Stretching zero-point energy of SeCl₂

Consider the 2 bonds of SeCl₂, leaving out all other motion: 1 and 2 are Se–Cl (2.177 Å, a = 1.52 Å⁻¹). With Δrᵢ a bond's extension and aᵢ its Morse parameter, let xᵢ = aᵢΔrᵢ ∈ ℝ, pᵢ = −i∂/∂xᵢ and yᵢ = 1 − exp(−xᵢ). Wilson's kinetic matrix and B3LYP/def2-TZVPP force constants, rounded and without couplings under 0.4%, give symmetric matrices g and f. In cm⁻¹, H = p·gp + y·fy, with

p·gp = 1.6(p₁² + p₂²) − 0.2p₁p₂,
y·fy = 25200(y₁² + y₂²) + 6000y₁y₂.

Bound its lowest eigenvalue E. All claims are about this model, not about experiment.

Bounds, including any figure marked "at least" or "at most", are rounded outwards (lower ones down, upper ones up); within lower bounds, ε and d·η/2 are rounded up, and the bonds' energies down, while the full N is shrunk slightly. The percentages below come from the printed numbers.

Uncoupled, each bond would be a Morse oscillator with energy √(gᵢᵢfᵢᵢ) − gᵢᵢ/4, in all 2·200.398 = 400.796. Since |2gᵢⱼpᵢpⱼ| ≤ ε(gᵢᵢpᵢ² + gⱼⱼpⱼ²) for ε = |gᵢⱼ|/√(gᵢᵢgⱼⱼ), and likewise for f, paying for the cross terms leaves the shares (0.937, 0.937) of the gᵢᵢ and (0.88, 0.88) of the fᵢᵢ. So E ≥ 2·181.96 = 363.92, and with one quantum in bond 1 the next level is at least 725.59.

Completing a square with any vector field F(x) gives p·gp ≥ div F − F·g⁻¹F. Take F = N(y − η) for a matrix N with diagonal d, so that div F = Σdᵢ(1 − yᵢ), and put η = f⁻¹d/2. What remains is a quadratic form, and

E ≥ tr N − d·η/2 whenever f − Nᵀg⁻¹N ⪰ 0.

For N = diag(194.2, 194.2) that matrix has the pivots 1540, 30.9, and E ≥ 388.4 − 0.67. The choice N = √(gf) makes the matrix vanish. Its trace is half the sum of the harmonic frequencies 388.5, 411.3, which before their rounding is at least 399.9374. It has d = (199.97, 199.97) and η = (0.00355, 0.00355), whose unrounded values give d·η/2 ≤ 0.7090. A rounded version that passes the test exactly is N = [199.96, 5.7; 5.7, 199.96], which gives 399.211.

From above, take the product of exp(−bᵢ(1 − mᵢ)xᵢ + bᵢyᵢ), with b = (125.5, 125.5) and means ⟨y⟩ = m = (0.00356, 0.00356). Its energy is 200.09 (kinetic) + 200.08 (variances) + 0.71 (m·fm). Ritz's method multiplies it by polynomials in y. Each distance below is to the best opposite bound, 399.230935 or 399.230942, relative to the anharmonic correction 0.7090.

method | bound | distance | time
N diagonal | ≥ 387.73 | 1620% | 20 ms
N full (4 entries) | ≥ 399.2284 | 0.36% | 1 ms
degree 0 (1 function) | ≤ 400.9 | 235% | 10 ms
degree 2 (6 functions) | ≤ 399.243 | 1.7% | 10 ms
degree 4 (15 functions) | ≤ 399.23106 | 0.018% | 10 ms
degree 6 (28 functions) | ≤ 399.230942 | 0.00099% | 10 ms

Temple's inequality, with the variance 0.002057 at degree 6 and the next level's bound 725.59, gives E ≥ 399.230935. That beats the full N. So 399.230935 ≤ E ≤ 399.230942 for SeCl₂, and the uncoupled value is too high by at least 1.5.

Relative to the diagonal, bonds 1 and 2 are coupled by −0.063 in g and 0.119 in f, and their y's have correlation −0.091 in the Ritz state. Ignoring it costs at most 12 from below (N diagonal) and at most 1.7 from above (a product).

Gaps and ratios use the printed bounds unless stated. Intermediate decimals and uncertified values are each rounded from full precision. The final lower bound is from Temple's inequality. The rounded N that is printed proves less.